Weighted Anderson clusters for the spin-(1, ½, 1) Heisenberg ladder with decorated rungs

Each cell n ∈ ℤ has spins aₙ, bₙ and cₙ of lengths 1, ½ and 1 (ħ = 1), and

H = Σₙ [−aₙ·aₙ₊₁ − cₙ·cₙ₊₁ + 0.5 (aₙ·bₙ + bₙ·cₙ)].

Bound the ground-state energy per cell, e, by sharing each coupling among its copies in a finite cluster, equally and then optimally.

Gaps and percentage ranges come from the printed, rounded bounds, and the ranges are rounded outwards (lower ends down, upper ends up).

If the translates of K add up to H, then e is at least K's lowest level. All bounds are verified and rounded outwards. On the consecutive sites c₁, a₂, b₂, c₂, a₃ (written c₁…a₃), equal shares give

K = −a₂·a₃ − c₁·c₂ + (1/2) (a₂·b₂ + b₂·c₂).

For total spin 7/2, with c₁ + a₂, c₁ + a₂ + b₂ and c₁ + a₂ + b₂ + c₂ of lengths (1, 3/2, 5/2), (2, 3/2, 5/2), (2, 5/2, 5/2) or (2, 5/2, 7/2), the matrix is [[−5/8, √5/8, √70/14, −3√14/14], [√5/8, −93/40, 8√14/35, 3√70/70], [√70/14, 8√14/35, −47/140, 6√5/35], [−3√14/14, 3√70/70, 6√5/35, −3/14]]. The sectors of K begin at −2.296 for total spin ½ (9 multiplets), −2.423 for 3/2 (12), −2.548 for 5/2 (9), −(9 + 3√17)/8 ≈ −2.6712 for 7/2 (4) and −1.5 for 9/2 (1). So e ≥ −2.672.

On a₁…a₃, equal shares give

K = −(1/2) (a₁·a₂ + a₂·a₃) − c₁·c₂ + (1/4) (a₁·b₁ + a₂·b₂ + b₁·c₁ + b₂·c₂).

The lowest sectors of K begin at −2.303 for total spin 1 (51 multiplets), −2.431 for 2 (55), −2.543 for 3 (39) and −2.65101 for 4 (19). So e ≥ −2.652.

The lowest multiplet has ⟨a₁·a₂⟩ = 0.974 and ⟨a₂·a₃⟩ = 0.989; ⟨a₁·b₁⟩ = −0.70 and ⟨a₂·b₂⟩ = −0.65; ⟨b₁·c₁⟩ = −0.679 and ⟨b₂·c₂⟩ = −0.697. To first order, moving part of a positive coupling to a copy with a higher mean, or of a negative coupling to a copy with a lower mean, raises the level, though the joint optimum need not follow this for every copy. Optimizing and rounding gives

K = −0.65 a₁·a₂ − 0.35 a₂·a₃ − c₁·c₂ + 0.2 a₁·b₁ + 0.3 a₂·b₂ + 0.2 b₁·c₁ + 0.3 b₂·c₂.

The lowest sectors of K begin at −2.304 for total spin 1, −2.431 for 2, −2.542 for 3 and −2.649 for 4. So e ≥ −2.649.

Matrix-product states of bond dimension χ give e ≤ −2.596 (χ = 2), −2.616 (χ = 4) and −2.618 (χ = 8 to 48). For 9 of the 14 clusters tried, picked by their results, the table has the lower bound with equal shares, that level's total spin, and the bound with optimized shares. A gap is the distance to −2.618 as a fraction of |e| ≈ 2.618.

cluster | spins | states | equal shares | total spin | gap | optimized | gap | time
c₁…a₃ | 5 | 162 | −2.672 | 7/2 | 2.1% | −2.672 | 2.1% | 0.02 s
a₁…c₂ | 6 | 324 | −2.656 | 3 | 1.5% | −2.656 | 1.5% | 0.02 s
b₁…b₃ | 7 | 648 | −2.716 | 5/2 | 3.7% | −2.670 | 2.0% | 0.03 s
a₁…a₃ | 7 | 972 | −2.652 | 4 | 1.3% | −2.649 | 1.2% | 0.07 s
c₁…c₃ | 7 | 972 | −2.652 | 4 | 1.3% | −2.649 | 1.2% | 0.1 s
c₁…a₄ | 8 | 2916 | −2.648 | 5 | 1.1% | −2.643 | 0.95% | 0.2 s
a₁…c₃ | 9 | 5832 | −2.639 | 9/2 | 0.80% | −2.635 | 0.65% | 0.3 s
a₁…a₄ | 10 | 17496 | −2.638 | 11/2 | 0.76% | −2.633 | 0.57% | 2 s
c₁…c₄ | 10 | 17496 | −2.638 | 11/2 | 0.76% | −2.633 | 0.57% | 2 s

So −2.633 ≤ e ≤ −2.618. The lower bound comes from the row c₁…c₄, whose shares are listed below. The cluster b₁…b₃, which cuts a₁·a₂, c₀·c₁, a₁·b₁ on the left and a₃·a₄, c₂·c₃, b₃·c₃ on the right, leaves an optimized gap of 0.052, which is 1.7 times the 0.031 of a₁…a₃, which cuts a₀·a₁, c₀·c₁ on the left and a₃·a₄, c₂·c₃, a₃·b₃ on the right. On c₁…a₄ optimizing gains 0.005. With the rest kept equal, reweighting aₙ·aₙ₊₁ and cₙ·cₙ₊₁ alone recovers 78% of the unrounded gain; aₙ·bₙ and bₙ·cₙ alone, 49% (separate gains need not add up).

On c₁…c₄, the rounded shares below, listed from left to right, prove e ≥ −2.633. At the optimum, some state of the lowest level gives all copies of a term one mean. The means are uncertified.

term | copies' means at equal shares | new shares | common mean at the optimum | trial state
aₙ·aₙ₊₁ | 0.98, 0.98 | −0.52, −0.48 | 0.982 | 0.975
cₙ·cₙ₊₁ | 0.99, 0.98, 0.97 | −0.14, −0.47, −0.39 | 0.979 | 0.975
aₙ·bₙ | −0.70, −0.65, −0.68 | 0.13, 0.27, 0.1 | −0.674 | −0.667
bₙ·cₙ | −0.65, −0.67, −0.71 | 0.15, 0.25, 0.1 | −0.668 | −0.667

The classical energy is −2.5, so fluctuations deepen it by 4.7 to 5.4%. Linear spin-wave theory gives −2.6072, above [−2.633, −2.618].

With coupling J on aₙ·bₙ and bₙ·cₙ, the cluster a₁…a₃ has these rounded best shares. The upper bounds use χ ≤ 16.

J | equal-share bound | shares of aₙ·aₙ₊₁ | aₙ·bₙ | bₙ·cₙ | e ≥ | e ≤
0.25 | −2.317 | −0.6, −0.4 | 0.1, 0.15 | 0.1, 0.15 | −2.316 | −2.293
0.75 | −2.997 | −0.68, −0.32 | 0.32, 0.43 | 0.34, 0.41 | −2.993 | −2.957
1 | −3.349 | −0.7, −0.3 | 0.45, 0.55 | 0.45, 0.55 | −3.345 | −3.306
1.5 | −4.066 | −0.8, −0.2 | 0.7, 0.8 | 0.7, 0.8 | −4.059 | −4.019